Replacing the long-range repulsion in an acyclic C₉H₁₁ radical by a short-range lower bound

The molecule is C₉H₁₁, with the SMILES [CH2]C(C=C)=CC=CC=C. Its nine carbons, numbered in that order, have one π orbital each, and the eight bonds are 1–2–3–4, 5–6–7–8–9 and 2–5. The Hamiltonian is H = −t Σ hᵢⱼ + U Σ nᵢ↑nᵢ↓ + Σ Vᵢⱼ(nᵢ − 1)(nⱼ − 1), where hᵢⱼ = Σσ (c†ᵢσ cⱼσ + h.c.) hops along a bond. Here t = 2.4 eV and U = 8 eV. The geometry is idealized as flat, with bonds of 1.4 Å and 120° angles; 5–2–3–4, 3–2–5–6, 2–5–6–7, 5–6–7–8 and 6–7–8–9 are trans. The last sum has each pair of atoms once. At r Å apart, Vᵢⱼ is the screened form U/(2√(1 + 0.6117r²)) rounded to 0.01 eV, which at the shortest distances gives 2.70 eV at 1.40 Å, 1.87 eV at 2.42 Å and 1.66 eV at 2.80 Å.

E₀ is the lowest energy of this finite Pariser–Parr–Pople model with nine π electrons. How much of the repulsion can a short-range model keep, while staying below it as an operator?

Bounds are rounded outwards (lower ones down, upper ones up), and the uniform repulsion W is rounded down. Errors come from the printed numbers.

Up to one-body terms the repulsion is ½Σᵢⱼ Vᵢⱼnᵢnⱼ, with Vᵢᵢ = U. Some of its rows are:
atom 1: 8.00, 2.70, 1.87, 1.66, 1.87, 1.66, 1.16, 0.98, 0.78
atom 2: 2.70, 8.00, 2.70, 1.87, 2.70, 1.87, 1.31, 1.02, 0.82
atom 3: 1.87, 2.70, 8.00, 2.70, 1.87, 1.31, 1.02, 0.82, 0.69
atom 4: 1.66, 1.87, 2.70, 8.00, 1.31, 1.02, 0.82, 0.69, 0.59
atom 5: 1.87, 2.70, 1.87, 1.31, 8.00, 2.70, 1.87, 1.31, 1.02
atom 6: 1.66, 1.87, 1.31, 1.02, 2.70, 8.00, 2.70, 1.87, 1.31
atom 7: 1.16, 1.31, 1.02, 0.82, 1.87, 2.70, 8.00, 2.70, 1.87
atom 8: 0.98, 1.02, 0.82, 0.69, 1.31, 1.87, 2.70, 8.00, 2.70

Put xᵢ = nᵢ − 1, so that Σxᵢ = 0; all eigenvalues below are on such neutral vectors. If V − W is positive semidefinite on them, dropping ½x·(V − W)x can only lower the energy. This is Onsager's argument, and it leaves the repulsion W and a one-body potential. The simpler model's ground state, tried in the full H, also gives an upper bound. A uniform on-site W can be as large as V's least eigenvalue, 4.714 eV, whose charge pattern is (0.30, −0.68, 0.38, −0.19, 0.42, −0.28, 0.10, −0.02, −0.02). With W = 4.71 eV, the dropped term's mean in H's numerical ground state is spread over V's eigenvectors as follows.

eigenvalue v | ⟨x²⟩ along it | ½(v − 4.71)⟨x²⟩
4.714 | 0.5431 | 0.001
4.882 | 0.5126 | 0.044
5.052 | 0.4723 | 0.081
5.436 | 0.4233 | 0.154
5.903 | 0.3347 | 0.200
6.509 | 0.1601 | 0.144
7.799 | 0.1144 | 0.177
10.848 | 0.0442 | 0.136

A small semidefinite program then chooses, for each of three ranges, a W that is positive semidefinite on neutral vectors and makes that mean nearly least, and V − W ⪰ 0 is checked exactly after rounding. The table has each entry where some W isn't 0.

atom or pair | V | W on-site | W up to one bond | W up to two bonds
1 | 8.00 | 5.70 | 5.73 | 6.44
2 | 8.00 | 3.80 | 5.21 | 6.28
3 | 8.00 | 5.06 | 5.97 | 5.90
4 | 8.00 | 5.10 | 6.60 | 5.59
5 | 8.00 | 5.32 | 5.50 | 6.08
6 | 8.00 | 4.42 | 5.63 | 5.18
7 | 8.00 | 5.21 | 5.07 | 6.71
8 | 8.00 | 4.44 | 5.82 | 7.17
9 | 8.00 | 5.87 | 6.67 | 7.77
1–2 | 2.70 | 0 | 0.26 | 1.11
2–3 | 2.70 | 0 | 0.45 | 0.97
2–5 | 2.70 | 0 | 0.39 | 1.01
3–4 | 2.70 | 0 | 1.13 | 0.50
5–6 | 2.70 | 0 | 0.62 | 0.46
6–7 | 2.70 | 0 | 0.35 | 0.73
7–8 | 2.70 | 0 | 0.29 | 1.72
8–9 | 2.70 | 0 | 1.08 | 2.20
1–3 | 1.87 | 0 | 0 | 0.20
1–5 | 1.87 | 0 | 0 | 0.30
2–4 | 1.87 | 0 | 0 | 0.20
2–6 | 1.87 | 0 | 0 | 0.07
3–5 | 1.87 | 0 | 0 | 0.40
5–7 | 1.87 | 0 | 0 | 0.29
6–8 | 1.87 | 0 | 0 | 0.20
7–9 | 1.87 | 0 | 0 | 1.20

Each interacting model's energy is certified by Barta's inequality in Lieb's cone of spin-reflection-positive states, in about 0.05 s. The best determinant found gives −13.965 eV, which is 1.656 eV above the last row's upper bound. Errors are measured from that bound, as shares of this correlation energy.

W | largest eigenvalue of V − W | dropped term's mean in H's state | Σ⟨nᵢ↑nᵢ↓⟩ in the simpler model | E₀ ≥ | E₀ ≤ | lower bound's error
none (Hartree) | 10.85 | 7.070 | 2.19 | −25.134 | −13.065 | 574%
uniform on-site | 6.14 | 0.937 | 1.43 | −16.634 | −15.533 | 61%
on-site | 5.92 | 0.668 | 1.38 | −16.342 | −15.561 | 44%
up to one bond | 4.07 | 0.320 | 1.34 | −15.957 | −15.604 | 20%
up to two bonds | 2.64 | 0.132 | 1.32 | −15.758 | −15.617 | 8.3%
all of V | 0.00 | 0.000 | 1.30 | −15.622 | −15.621 | –

Cutting V off in the fluctuations x, while keeping the one-body potential, isn't safe. Taking U alone or U and the bonds' Vᵢⱼ as W leaves least eigenvalues of −3.29 and −3.50 eV in V − W, and gives energies of about −12.705 and −15.476 eV, both above E₀.